Quantum Max Cut on a graph with 6 vertices and 8 edges

On 6 qubits, hᵢⱼ = (1 − SWAPᵢⱼ)/2 projects on a singlet. Bound the top eigenvalue λ of Σ hᵢⱼ over the 8 edges 1–2, 1–6, 2–3, 2–6, 3–4, 4–5, 4–6, 5–6.

Bounds are rounded outwards (lower ones down, upper ones up). Percentages come from the printed bounds, and the share of λ that the matching achieves is rounded down.

Any state's score bounds λ from below. A maximum cut, {1,3,5,6} | {2,4}, misses 1–6, 5–6, and scores 6/2 as a product state. Singlets on the matching 1–6, 2–3, 4–5 leave 1/4 on the other edges, and score 3 + 5/4 = 4.25.

From above, a star of d edges has Σh ≤ (d+1)/2, so the positive parts of 2⟨h⟩ − 1 form a fractional matching. Its dual, yᵢ + yⱼ ≥ 1 with y = 1/2 on every vertex, gives λ ≤ (8 + 3)/2 = 5.5.

Squares of Hermitian operators are nonnegative, and expand by h² = h and {hᵢⱼ, hᵢₖ} = (hᵢⱼ + hᵢₖ − hⱼₖ)/2. Images are under (1 5)(2 4).
  (3 − 2(h₂₃ + h₃₄))² = 9 − 6(h₂₃ + h₃₄) − 2h₂₄, weight 1
  (3 − 2(h₁₂ + h₁₆ + h₂₆))² = 9 − 6(h₁₂ + h₁₆ + h₂₆), weight 1, 2 images
The weighted sum is ≥ 0, with constant 9 + 2×9 = 27. Dropping non-edges, each coefficient of −h should reach 6:
  1–2, 4–5: 6
  1–6, 5–6: 6
  2–3, 3–4: 6
  2–6, 4–6: 6
So λ ≤ 27/6 = 4.5.

Diagonalization certifies 4.44101 ≤ λ ≤ 4.44102. Measured from the lower end, the stars are 24% off and these squares 1.3%. At level k of a hierarchy, a semidefinite program finds the best sum of squares of degree-k polynomials in Paulis or swaps:
  Pauli level 1 (9 moments): λ ≤ 5.7501, 29% off
  swap level 1 (34 moments): λ ≤ 4.4480, 0.16% off
  Pauli level 2 (34 moments): λ ≤ 4.44102, <0.001% off
  swap level 2 (43 moments, 0.1 s): λ ≤ 4.44102, <0.001% off

Uncertified ⟨h⟩ at swap level 1 (in brackets, the top eigenstate), for one edge of each symmetry class: 0.59 (0.64) on 1–2, 0.70 (0.73) on 1–6, 0.73 (0.73) on 2–3, 0.20 (0.12) on 2–6. The relaxation puts 4.016 on the 10 pairs within {1,2,3,4,6}, where a total spin ≥ 1/2 allows (5 − 1)(5 + 3)/8 = 4. That constraint with its symmetry images gives 4.4469, closing 16% of the gap.

Total spin 3 scores 0. For each lower total spin S, the top eigenvalue, and its bound from swap level 1 with ⟨hS²⟩ = S(S+1)⟨h⟩ imposed:
  S = 2, irrep [5,1], dimension 6 − 1 = 5: x/2 ≈ 2.651, where x² − 7x + 9 = 0; bound 2.652
  S = 1, irrep [4,2], dimension 15 − 6 = 9: 4.143; bound 4.152
  S = 0, irrep [3,3], dimension 20 − 15 = 5: x/2 ≈ 4.441, where x³ − 18x² + 99x − 160 = 0; bound 4.442
Only S = 0 has a bound reaching λ.

By the printed squares alone, the matching achieves 4.25/4.5 ≥ 94.4% of λ.